Weighted cluster bounds for the mass-imbalanced Hubbard model on the dimerized chain at n = 5/6

Spin-½ electrons move on an infinite one-dimensional lattice with sites A and B in each cell. Each cell's bonds, with the far end's cell offset in brackets, are of two types:
  α (strong): A–B, with t↑ = 1, t↓ = 0.2
  β (weak): B–A(1), with t↑ = 0.8, t↓ = 0.16
Each site has two bonds.

  H = Σ_bonds [−t↑ T↑_ij − t↓ T↓_ij] + Σ_sites U d_i,

with T↑_ij = c†_i↑ c_j↑ + h.c., T↓_ij = c†_i↓ c_j↓ + h.c., n_i = n_i↑ + n_i↓ and d_i = n_i↑ n_i↓. Here U = 2. There are n = 5/6 electrons per site, or 5/3 per cell, with any magnetization, and e is the ground-state energy per site. How well do clusters of 2 to 8 sites bound e from below?

Bounds are rounded outwards (lower ones down, upper ones up), and levels are rounded down unless marked “about”. Unless stated otherwise, gaps and percentages come from the printed numbers.

Single bonds. Sharing each site's terms equally among its bonds writes H − μ Σ n_i, with μ = 0.4, as a sum of two-site operators h.
  α, 1 per cell: h = −T↑_12 − 0.2 T↓_12 + (d_1 + d_2) − 0.2(n_1 + n_2). With N = 0 to 4 electrons the lowest levels are 0, −1.2, −1.2, −0.6 and 1.2.
  β, 1 per cell: h = −0.8 T↑_12 − 0.16 T↓_12 + (d_1 + d_2) − 0.2(n_1 + n_2). The levels are 0, −1, 0.1 − 0.02√2929 ≥ −0.9825, −0.4 and 1.2.
A cell has ⟨Σ n_i⟩ = 5/3, so e ≥ [−1.2 − 1 + 0.4 × 5/3]/2 ≥ −0.7667.

Upper bounds come from trial states. Uncorrelated sites, filled at random so as to minimize just the on-site terms, have energy 0. A Hartree–Fock state in a tripled cell (local spins up to 0.39, a net spin of 0.08 per site, densities that differ by up to 0.64 on equivalent sites) gives e ≤ −0.4078. Matrix-product states of bond dimension 16, 40 and 100 give e ≤ −0.4278, −0.4294 and −0.4297. A gap is the distance from a lower bound to −0.4297, relative to the energy 0.4297 gained over the uncorrelated sites.

Anderson's clusters. Averaging a ground state over the lattice's symmetries keeps its energy and gives equivalent terms equal means. All sites are equivalent. So if a cluster operator h has the same total coefficient, for each type of term, as one cell of H − μ Σ n_i, then 2e − (5/3)μ = ⟨h⟩, which is at least the lowest level λ of h over all sectors of particle number and Sᶻ. Each bound has its own best μ, and a cluster's means refer to a mixture of the lowest states of h with the right density. The table gives the lower bound on e when each total is shared equally, and when the shares are optimized. Sites are named by position, so B1 is site B of cell 1.
row | sites | bonds | largest sector | equal weights | optimized | gap | seconds
(a) | A0 B0 A1 | 1α 1β | 9 | −0.5506 | −0.5285 | 23% | 0.1
(b) | A0 B0 A1 B1 | 2α 1β | 36 | −0.5231 | −0.5081 | 18% | 0.1
(c) | A0 B0 A1 B1 A2 | 2α 2β | 100 | −0.5119 | −0.4802 | 12% | 0.5
(d) | A0 B0 A1 B1 A2 B2 | 3α 2β | 400 | −0.4969 | −0.4764 | 11% | 0.8
(e) | A0 B0 A1 B1 A2 B2 A3 | 3α 3β | 1225 | −0.4940 | −0.4660 | 8.4% | 4
(f) | A0 B0 A1 B1 A2 B2 A3 B3 | 4α 3β | 4900 | −0.4813 | −0.4639 | 8.0% | 17
Optimized, (c) with 5 sites beats every equal-weight row.

Number the sites as listed, from 1. Row (a) has bonds α 12, β 23. Its optimized weights, at μ = 0.51, round to
  h = −0.2 T↓_12 − 0.16 T↓_23 − T↑_12 − 0.8 T↑_23 + 1.29 d_1 + 1.99 d_2 + 0.72 d_3 − 0.26 n_1 − 0.6 n_2 − 0.16 n_3.
With 0, 1, 2, … electrons the lowest levels are about 0.00, −1.71, −1.907, −1.907, −1.38, −0.48, 1.96. The proved minimum gives e ≥ [−1.9073 + 0.51 × 5/3]/2 ≥ −0.5287. A separate certificate, not shown, has less rounded coefficients, and its own minimum over all particle numbers gives −0.5285.

Row (c) has bonds α 12 34, β 23 45. Its optimized weights, at μ = 0.59, round to
  h = −0.07 T↓_12 − 0.13 T↓_34 − 0.11 T↓_23 − 0.05 T↓_45 − 0.29 T↑_12 − 0.71 T↑_34 − 0.54 T↑_23 − 0.26 T↑_45 + 0.34 d_1 + 0.87 d_2 + 1.58 d_3 + 1.09 d_4 + 0.12 d_5 − 0.09 n_1 − 0.26 n_2 − 0.45 n_3 − 0.34 n_4 − 0.04 n_5.
The levels are about 0.00, −1.30, −1.78, −1.901, −1.945, −1.942, −1.85, −1.60, −1.00, −0.21, 1.64. The proved minimum gives e ≥ [−1.9449 + 0.59 × 5/3]/2 ≥ −0.4808. A separate certificate with less rounded coefficients gives −0.4802.

Row (d) has bonds α 12 34 56, β 23 45. Its optimized weights, at μ = 0.54, round to
  h = −0.06(T↓_12 + T↓_56)/2 − 0.14 T↓_34 − 0.16(T↓_23 + T↓_45)/2 − 0.29(T↑_12 + T↑_56)/2 − 0.71 T↑_34 − 0.8(T↑_23 + T↑_45)/2 + 0.27(d_1 + d_6)/2 + 1.1(d_2 + d_5)/2 + 2.63(d_3 + d_4)/2 − 0.06(n_1 + n_6)/2 − 0.29(n_2 + n_5)/2 − 0.73(n_3 + n_4)/2.
The levels are about 0.00, −1.23, −1.64, −1.79, −1.846, −1.853, −1.831, −1.72, −1.56, −1.24, −0.69, 0.06, 1.84. The proved minimum gives e ≥ [−1.8529 + 0.54 × 5/3]/2 ≥ −0.4765. A separate certificate with less rounded coefficients gives −0.4764.

Row (e) has bonds α 12 34 56, β 23 45 67. In its certificate, at μ = 0.54, h is the sum over rows of the coefficient times the average of the operators.
operators | equal share | mean at equal shares (uncertified) | optimized coefficient, rounded
T↑_ij on α bonds, total −1:
  T↑_12 | 1/3 | 0.78 | −0.1
  T↑_34 | 1/3 | 0.74 | −0.51
  T↑_56 | 1/3 | 0.67 | −0.39
T↓_ij on α bonds, total −0.2:
  T↓_12 | 1/3 | 0.58 | −0.02
  T↓_34 | 1/3 | 0.38 | −0.11
  T↓_56 | 1/3 | 0.46 | −0.07
T↑_ij on β bonds, total −0.8:
  T↑_23 | 1/3 | 0.38 | −0.26
  T↑_45 | 1/3 | 0.45 | −0.41
  T↑_67 | 1/3 | 0.57 | −0.13
T↓_ij on β bonds, total −0.16:
  T↓_23 | 1/3 | 0.44 | −0.05
  T↓_45 | 1/3 | 0.39 | −0.09
  T↓_67 | 1/3 | 0.20 | −0.02
d_i, total 4:
  d_1 | 1/7 | 0.06 | 0.1
  d_2 | 1/7 | 0.11 | 0.34
  d_3 | 1/7 | 0.06 | 0.95
  d_4 | 1/7 | 0.07 | 1.05
  d_5 | 1/7 | 0.07 | 0.93
  d_6 | 1/7 | 0.08 | 0.58
  d_7 | 1/7 | 0.01 | 0.05
n_i, total −1.08:
  n_1 | 1/7 | 0.86 | −0.02
  n_2 | 1/7 | 0.91 | −0.09
  n_3 | 1/7 | 0.80 | −0.26
  n_4 | 1/7 | 0.77 | −0.28
  n_5 | 1/7 | 0.83 | −0.25
  n_6 | 1/7 | 0.80 | −0.17
  n_7 | 1/7 | 0.86 | −0.01
The levels are about 0.00, −0.99, −1.55, −1.74, −1.811, −1.830, −1.833, −1.814, −1.76, −1.68, −1.38, −1.04, −0.50, 0.41, 1.84. The proved minimum gives e ≥ [−1.8328 + 0.54 × 5/3]/2 = −0.4664. A separate certificate with less rounded coefficients gives −0.4660. Equal weights let ⟨T↓_23⟩ exceed ⟨T↓_67⟩ by 0.24, and the optimum brings both to about 0.44.

Reweighting (e) gains 0.0280, or 44% of its gap at equal weights. By the unrounded bounds of separate runs, reweighting only T↑_ij gives 13% of that gain, only d_i gives 13%, only T↓_ij gives 7% and only n_i gives 3%. Reweighting all but T↑_ij gives 39%, all but d_i gives 34%, all but T↓_ij gives 85% and all but n_i gives 34%.

The gap 0.0363 of (e) splits among the terms of H by the difference of their uncertified means:
term | coefficient per site | mean in the bound | in the best trial state | part of the gap
T↑_ij on α bonds | −0.5 | 0.687 | 0.597 | 0.045
T↓_ij on α bonds | −0.1 | 0.504 | 0.565 | −0.006
T↑_ij on β bonds | −0.4 | 0.453 | 0.465 | −0.005
T↓_ij on β bonds | −0.08 | 0.437 | 0.441 | −0.0003
d_i | 2 | 0.072 | 0.073 | 0.002

Result: −0.4639 ≤ e ≤ −0.4297, a gap of 8.0%. The lower bound comes from row (f), by a separate certificate that is not shown. The best mean-field energy found, −0.4078, is too high by 0.0219 to 0.0561.